Sobolev-type inequalities for a quartic potential in three dimensions

(a) A particle in three dimensions has H = −∇² + V with V = r⁴/4 + r²/4 + r/4 (ħ²/2m = 1). E₀ is its lowest energy. Bound E₀ from below by integrals over the classically allowed region.
(b) As in (a), with V = r⁴/4 + 4r² + r/4.

Bounds are rounded outwards (lower ones down, upper ones up), and integrals are rounded up. Gaps and percentages come from the rounded numbers as printed.

(a) The ground state has no node, so work among radial states. Here ∇²ψ = ψ″ + 2ψ′/r, with weight r².

On the line, a well −v binds with energy at most κ², where κ^(2p − 1) = Cₚ∫vᵖ, C₁ = 1/2, C₂ = 3/16 and C₃ = 5/36 (Keller's sharp form of Sobolev's inequality). In the variable ln r, H ≥ μ says that the well r²(μ − V) binds with κ ≤ 1/2. V increases, so for μ = V(R) it is enough that Cₚ∫r^(2p − 1)(μ − V)ᵖ dr over (0, R) is at most (1/2)^(2p − 1).

With r = Rs, μ − V = a(1 − s⁴) + b(1 − s²) + k(1 − s), where a = R⁴/4, b = R²/4 and k = R/4. Let Iₚ = ∫r^(2p − 1)(μ − V)ᵖ over (0, R).

I₁ = R²(a/3 + b/4 + k/6) = R⁶/12 + R⁴/16 + R³/24. At R = 1.4, with each term rounded up, that is at most 0.6275 + 0.2401 + 0.1144 = 0.982, within the allowed 1, so E₀ ≥ (1/4)·1.4⁴ + (1/4)·1.4² + (1/4)·1.4 = 4501/2500 > 1.800.

I₂ = R⁴(a²/12 + 7ab/60 + 13ak/180 + b²/24 + 11bk/210 + k²/60) = R¹²/192 + 7R¹⁰/960 + 13R⁹/2880 + R⁸/384 + 11R⁷/3360 + R⁶/960. At R = 1.39, with each term rounded up, that is at most 0.271 + 0.1964 + 0.0875 + 0.0363 + 0.0329 + 0.0076 = 0.6317, within the allowed 2/3, so E₀ ≥ (1/4)·1.39⁴ + (1/4)·1.39² + (1/4)·1.39 > 1.763.

I₃ = R⁶(8a³/315 + 29a²b/560 + 12a²k/385 + ab²/28 + 2609abk/60060 + 41ak²/3080 + b³/120 + 71b²k/4620 + bk²/105 + k³/504) = R¹⁸/2520 + 29R¹⁶/35840 + 3R¹⁵/6160 + R¹⁴/1792 + 2609R¹³/3843840 + 5R¹²/14784 + 71R¹¹/295680 + R¹⁰/6720 + R⁹/32256. At R = 1.3, with each term rounded up, that is at most 0.0447 + 0.0539 + 0.025 + 0.022 + 0.0206 + 0.0079 + 0.0044 + 0.0021 + 0.0004 = 0.181, within the allowed 9/40, so E₀ ≥ (1/4)·1.3⁴ + (1/4)·1.3² + (1/4)·1.3 = 58461/40000 > 1.461.

Upper bound. The mean energy of any trial state is at least E₀. The state ψ = e^(−a²r²/2) has ⟨rⁿ⁺²⟩/⟨rⁿ⟩ = (n + 3)/(2a²) and ⟨r⟩ = 2/(√π·a), and kinetic energy 3a²/2. So ⟨H⟩ = 3a²/2 + 15/(16a⁴) + 3/(8a²) + 1/(2√π·a), which has a minimum near a = 1.09, and a = 9/8 gives E₀ ≤ 243/128 + 1280/2187 + 8/27 + 4/(9√π) < 3.031.

So 1.800 ≤ E₀ ≤ 3.031, a gap of 41% of the zero-point energy. Numerically (uncertified) E₀ ≈ 3.0031. On the same scale the lower bounds 1.800, 1.763 and 1.461 miss it by 40%, 41% and 51%, and the upper by 0.93%.

(b) With r = Rs, μ − V = a(1 − s⁴) + b(1 − s²) + k(1 − s), where a = R⁴/4, b = 4R² and k = R/4.

I₁ = R²(a/3 + b/4 + k/6) = R⁶/12 + R⁴ + R³/24. At R = 0.95, with each term rounded up, that is at most 0.0613 + 0.8146 + 0.0358 = 0.9117, within the allowed 1, so E₀ ≥ (1/4)·0.95⁴ + 4·0.95² + (1/4)·0.95 > 4.051.

I₂ = R⁴(a²/12 + 7ab/60 + 13ak/180 + b²/24 + 11bk/210 + k²/60) = R¹²/192 + 7R¹⁰/60 + 13R⁹/2880 + 2R⁸/3 + 11R⁷/210 + R⁶/960. At R = 0.95, with each term rounded up, that is at most 0.0029 + 0.0699 + 0.0029 + 0.4423 + 0.0366 + 0.0008 = 0.5554, within the allowed 2/3, so E₀ ≥ (1/4)·0.95⁴ + 4·0.95² + (1/4)·0.95 > 4.051.

I₃ = R⁶(8a³/315 + 29a²b/560 + 12a²k/385 + ab²/28 + 2609abk/60060 + 41ak²/3080 + b³/120 + 71b²k/4620 + bk²/105 + k³/504) = R¹⁸/2520 + 29R¹⁶/2240 + 3R¹⁵/6160 + R¹⁴/7 + 2609R¹³/240240 + 63103R¹²/118272 + 71R¹¹/1155 + R¹⁰/420 + R⁹/32256. At R = 0.9, with each term rounded up, that is at most 0.0001 + 0.0024 + 0.0002 + 0.0327 + 0.0028 + 0.1507 + 0.0193 + 0.0009 + 0.0001 = 0.2092, within the allowed 9/40, so E₀ ≥ (1/4)·0.9⁴ + 4·0.9² + (1/4)·0.9 > 3.629.

Upper bound. The state ψ = e^(−a²r²/2) has ⟨rⁿ⁺²⟩/⟨rⁿ⟩ = (n + 3)/(2a²) and ⟨r⟩ = 2/(√π·a), and kinetic energy 3a²/2. So ⟨H⟩ = 3a²/2 + 15/(16a⁴) + 6/a² + 1/(2√π·a), which has a minimum near a = 1.47, and a = 3/2 gives E₀ ≤ 27/8 + 5/27 + 8/3 + 1/(3√π) < 6.415.

So 4.051 ≤ E₀ ≤ 6.415, a gap of 37% of the zero-point energy. Numerically (uncertified) E₀ ≈ 6.4097. On the same scale the lower bounds 4.051, 4.051 and 3.629 miss it by 37%, 37% and 43%, and the upper by 0.083%.